Stretching zero-point energy of N-methylthioformamide

Consider the 8 bonds of N-methylthioformamide (SMILES CNC=S), with the dihedral S–C–N–C near 180°, leaving out all other motion: 1 is C–N (1.448 Å, a = 1.88 Å⁻¹); 2 is C–N (1.345 Å, a = 2.04 Å⁻¹); 3 is C–S (1.646 Å, a = 1.79 Å⁻¹); 4 is C–H (1.099 Å, a = 1.92 Å⁻¹); 5 and 6 are C–H (1.104 Å, a = 1.96 Å⁻¹); 7 is N–H (1.018 Å, a = 2.15 Å⁻¹); 8 is C–H (1.104 Å, a = 1.98 Å⁻¹). With Δrᵢ a bond's extension and aᵢ its Morse parameter, let xᵢ = aᵢΔrᵢ ∈ ℝ, pᵢ = −i∂/∂xᵢ and yᵢ = 1 − exp(−xᵢ). Wilson's kinetic matrix and B3LYP/def2-SVP force constants, rounded and without couplings under 0.4%, give symmetric matrices g and f. In cm⁻¹, H = p·gp + y·fy, with

p·gp = 9.22p₁² + 10.9p₂² + 6.19p₃² + 66.8p₄² + 69.7(p₅² + p₆²) + 82.9p₇² + 71.1p₈² − 5.4p₁p₂ − 3.3(p₁p₄ + p₄p₅ + p₄p₆) − 3.8(p₁p₅ + p₁p₆) − 4.6p₁p₇ − 6.1p₂p₃ − 4.5p₂p₇ − 4.3p₂p₈ − 5.2p₃p₈ − 3.4p₅p₆,
y·fy = 39100y₁² + 47700y₂² + 47300y₃² + 36800y₄² + 33900(y₅² + y₆²) + 38600y₇² + 33400y₈² + 3200y₁y₂ + 1100y₁y₄ + 2700(y₁y₅ + y₁y₆) + 11000y₂y₃ − 470y₂y₄ − 450(y₂y₅ + y₂y₆) + 1900y₂y₇ + 1800y₂y₈ − 460y₃y₇ + 2400y₃y₈ + 640y₅y₆.

Bound its lowest eigenvalue E. All claims are about this model, not about experiment.

Bounds, including any figure marked "at least", are rounded outwards (lower ones down, upper ones up); within lower bounds, ε and d·η/2 are rounded up, and the bonds' energies down. The percentages below come from the printed numbers.

Uncoupled, each bond would be a Morse oscillator with energy √(gᵢᵢfᵢᵢ) − gᵢᵢ/4, in all 598.113 + 718.337 + 539.550 + 1551.178 + 2·1519.725 + 1768.113 + 1523.244 = 9737.985. Since |2gᵢⱼpᵢpⱼ| ≤ ε(gᵢᵢpᵢ² + gⱼⱼpⱼ²) for ε = |gᵢⱼ|/√(gᵢᵢgⱼⱼ), and likewise for f, paying for the cross terms leaves the shares (0.429, 0.205, 0.504, 0.883, 0.875, 0.875, 0.841, 0.798) of the gᵢᵢ and (0.871, 0.782, 0.847, 0.979, 0.946, 0.946, 0.971, 0.946) of the fᵢᵢ. So E ≥ 366.03 + 288.14 + 352.75 + 1443 + 2·1383.26 + 1599.08 + 1324.73 = 8140.25, and with one quantum in bond 2 the next level is at least 8713.19.

Completing a square with any vector field F(x) gives p·gp ≥ div F − F·g⁻¹F. Take F = N(y − η) for a matrix N with diagonal d, so that div F = Σdᵢ(1 − yᵢ), and put η = f⁻¹d/2. What remains is a quadratic form, and

E ≥ tr N − d·η/2 whenever f − Nᵀg⁻¹N ⪰ 0.

For N = diag(383.2, 426.3, 359.6, 1487.2, 1466.2, 1466.2, 1675.3, 1426.6) that matrix has the pivots 21100, 24900, 20900, 3320, 2370, 1870, 2060, 5.52, and E ≥ 8690.6 − 81.35. The choice N = √(gf) makes the matrix vanish. Its trace is half the sum of the harmonic frequencies 919.9, 1145.2, 1511.1, 3020.3, 3081.1, 3096.8, 3161.5, 3578.6, which before their rounding is at least 9757.28. It has d = (584.61, 692.69, 514.31, 1567.21, 1536.02, 1536.02, 1787.65, 1538.79) and η = (0.00539, 0.00601, 0.00427, 0.0213, 0.0223, 0.0223, 0.0230, 0.0227), whose unrounded values give d·η/2 ≤ 93.69.

From above, take the product of exp(−bᵢ(1 − mᵢ)xᵢ + bᵢyᵢ), with b = (65.12, 66.15, 87.41, 23.47, 22.05, 22.05, 21.58, 21.67) and means ⟨y⟩ = m = (0.00558, 0.00628, 0.00453, 0.0213, 0.0223, 0.0223, 0.023, 0.0227). Its energy is 4822.70 (kinetic) + 4823.50 (variances) + 94.20 (m·fm). Ritz's method multiplies it by polynomials in y. Each distance below is to the best opposite bound, 9663.59 or 9663.87, relative to the anharmonic correction 93.69.

method | bound | distance | time
N diagonal | ≥ 8609.25 | 1130% | 30 ms
N on bonds that meet (32 entries) | ≥ 9632.9 | 33% | 70 ms
N full (64 entries) | ≥ 9663.59 | 0.30% | 40 ms
degree 0 (1 function) | ≤ 9740.5 | 82% | 60 ms
degree 2 (45 functions) | ≤ 9668.5 | 5.2% | 60 ms
degree 4 (495 functions) | ≤ 9664.15 | 0.60% | 80 ms
degree 6 (3003 functions) | ≤ 9663.87 | 0.30% | 200 ms

Temple's inequality cannot start, since 8713.19 is 951 below the trial energy. So 9663.59 ≤ E ≤ 9663.87 for N-methylthioformamide, and the uncoupled value is too high by at least 74.

Forcing some entries of N to zero, and maximizing its trace again, shows what the 5 kinds of pair with the largest |NᵢⱼNⱼᵢ| are worth; the loss is the fall in the lower bound. Couplings are relative to the geometric mean of the diagonal, and the correlation of the y's is the Ritz state's.

pairs | bonds | in g | in f | correlation | loss
(2,3) | C–N, C–S | −0.371 | 0.116 | −0.251 | 170
(1,2) | C–N, C–N | −0.269 | 0.037 | −0.160 | 150
(1,7) | C–N, N–H | −0.083 | 0 | −0.037 | 80
(3,8) | C–S, C–H | −0.124 | 0.030 | −0.068 | 77
(2,8) | C–N, C–H | −0.077 | 0.023 | −0.046 | 41

For other masses, recalculate the full N, and the Ritz value at degree 6 with b and m adapted to the new g. A deuteron on bond 4 makes g₄₄ = 35.99 and 9253.09 ≤ E ≤ 9253.37. A deuteron on bond 5 makes g₅₅ = 37.6 and 9261.78 ≤ E ≤ 9262.06. A deuteron on bond 7 makes g₇₇ = 44.27 and 9188.47 ≤ E ≤ 9188.76. A deuteron on bond 8 makes g₈₈ = 38.34 and 9256.98 ≤ E ≤ 9257.28. In this model deuterium therefore prefers bond 7 (N–H), by at least 64 cm⁻¹.

Gaps and ratios use the printed bounds unless stated. Intermediate decimals and uncertified values are each rounded from full precision. The final lower bound is that of the full N, kept to eight decimals.